An organic radical with 12 nuclei, in a field

An electron spin 1/2 has H = 90 Sᶻ + Σ A S·I (model values, MHz) with 4 × ¹H (I = 1/2, A = 5), 6 × ¹H (I = 1/2, A = 1) and 2 × ¹H (I = 1/2, A = −10). Bound the lowest energy E at M = Sᶻ + Σ Iᶻ = −9/2, −1/2 and 9/2.

Bounds are rounded outwards (lower ones down, upper ones up), and the pieces' minima and the coefficients in Hψ/ψ are rounded down. Gains and percentages come from the printed bounds.

A star of bonds has no sign problem, so by Perron–Frobenius each group's total spin K is maximal in the lowest state, K = (2, 3, 1). Give each a piece A S·K + βSᶻ − μm, with m = Sᶻ + Kᶻ. These sum to H − μM if Σβ = 90 + 2μ, and then E ≥ μM + the sum of their minima. Their lower Breit–Rabi levels are −A/4 − μm − ½√(A²(K+½)² + 2Aβm + β²), or AK/2 ± β/2 − μm in the stretched states m = ±(K+½). With μ = 0, β = (73, 17, 0) gives E ≥ −41.810 − 10.077 − 5.000 = −56.887 at every M.

Barta's bound is E ≥ min Hψ/ψ for any ψ > 0, with the off-diagonal elements made negative. View a group as 2K qubits with n up, and take ψ = Π zⁿ. To the diagonal energy, flip-flops add −Σ|A|z(2K − n)/2 with the electron up, and −Σ|A|n/(2z) with it down.

M = −9/2. The basis state Sᶻ = −1/2, Kᶻ = (0, −3, −1) gives E ≤ −(90 − 1×3 + 10×1)/2 = −48.5. With μ = −2.62 the minima are:
  A = 5, β = 89.7, at m = −1/2: −1.25 − 1.31 − ½√(12.5² − 448.5 + 89.7²) ≥ −46.588
  A = 1, β = 1.1, at m = −7/2 (stretched): 1.5 − 0.55 − 9.17 ≥ −8.220
  A = −10, β = −6.04, at m = −3/2 (stretched): −5 + 3.02 − 3.93 ≥ −5.910
So E ≥ −46.588 − 8.220 − 5.910 + 11.79 = −48.928. With z = (8.37, 0.218, 0.641), Hψ/ψ is at least:
  electron up, Σn = 1: −47.264 + 23.425n₁ + 0.609n₂ − 1.795n₃, least at (0, 0, 1): −49.059
  electron down, Σn = 2: −43.5 − 2.799n₁ − 2.794n₂ − 2.801n₃, least at (0, 0, 2): −49.102
So E ≥ −49.102 by Barta. Diagonalizing 9 states certifies [−48.92774, −48.92773], with ⟨Kᶻ⟩ ≈ (−0.01, −3.00, −1.00).

M = −1/2. The basis state Sᶻ = −1/2, Kᶻ = (2, −1, −1) gives E ≤ −(90 + 5×2 − 1×1 + 10×1)/2 = −54.5. With μ = −0.54 the minima are:
  A = 5, β = 65.82, at m = 3/2: −1.25 + 0.81 − ½√(12.5² + 987.3 + 65.82²) ≥ −37.440
  A = 1, β = 24.6, at m = −3/2: −0.25 − 0.81 − ½√(3.5² − 73.8 + 24.6²) ≥ −12.718
  A = −10, β = −1.5, at m = −3/2 (stretched): −5 + 0.75 − 0.81 ≥ −5.060
So E ≥ −37.440 − 12.718 − 5.060 + 0.27 = −54.948. With z = (8.1, 6.6, 1), Hψ/ψ is at least:
  electron up, Σn = 5: −67.3 + 22.75n₁ + 3.8n₂, least at (0, 3, 2): −55.9
  electron down, Σn = 6: −43.5 − 2.809n₁ − 0.576n₂, least at (4, 2, 0): −55.888
So E ≥ −55.9 by Barta. Diagonalizing 29 states certifies [−54.77931, −54.77930], with ⟨Kᶻ⟩ ≈ (1.99, −1.00, −1.00).

M = 9/2. The basis state Sᶻ = −1/2, Kᶻ = (2, 3, 0) gives E ≤ −(90 + 5×2 + 1×3)/2 = −51.5. With μ = 4.8 the minima are:
  A = 5, β = 35.6, at m = 3/2: −1.25 − 7.2 − ½√(12.5² + 534 + 35.6²) ≥ −30.573
  A = 1, β = 8, at m = 5/2: −0.25 − 12 − ½√(3.5² + 40 + 8²) ≥ −17.641
  A = −10, β = 56, at m = −1/2: 2.5 + 2.4 − ½√(15² + 560 + 56²) ≥ −26.409
So E ≥ −30.573 − 17.641 − 26.409 + 21.6 = −53.023. With z = (18.8, 98, 10.9), Hψ/ψ is at least:
  electron up, Σn = 10: −547.5 + 49.5n₁ + 49.5n₂ + 49.5n₃, least at (4, 6, 0): −52.5
  electron down, Σn = 11: −43.5 − 2.633n₁ − 0.506n₂ + 4.541n₃, least at (4, 6, 1): −52.527
So E ≥ −52.527 by Barta. Diagonalizing 9 states certifies [−52.23931, −52.23930], with ⟨Kᶻ⟩ ≈ (2.00, 3.00, −0.002).

Each bound's distance from the upper end of E's enclosure, relative to that end's gain below the basis state. The last two bounds optimize a log ψ that is quadratic in the n's:
M | gain | pieces | Barta | quadratic, lower | quadratic, upper
−9/2 | 0.42773 | 0.063% | 41% | −48.92774 (<0.01%) | −48.92773 (<0.01%)
−1/2 | 0.2793 | 60% | 401% | −54.847 (24%) | −54.77924 (0.021%)
9/2 | 0.7393 | 106% | 39% | −52.23931 (<0.01%) | −52.23930 (<0.01%)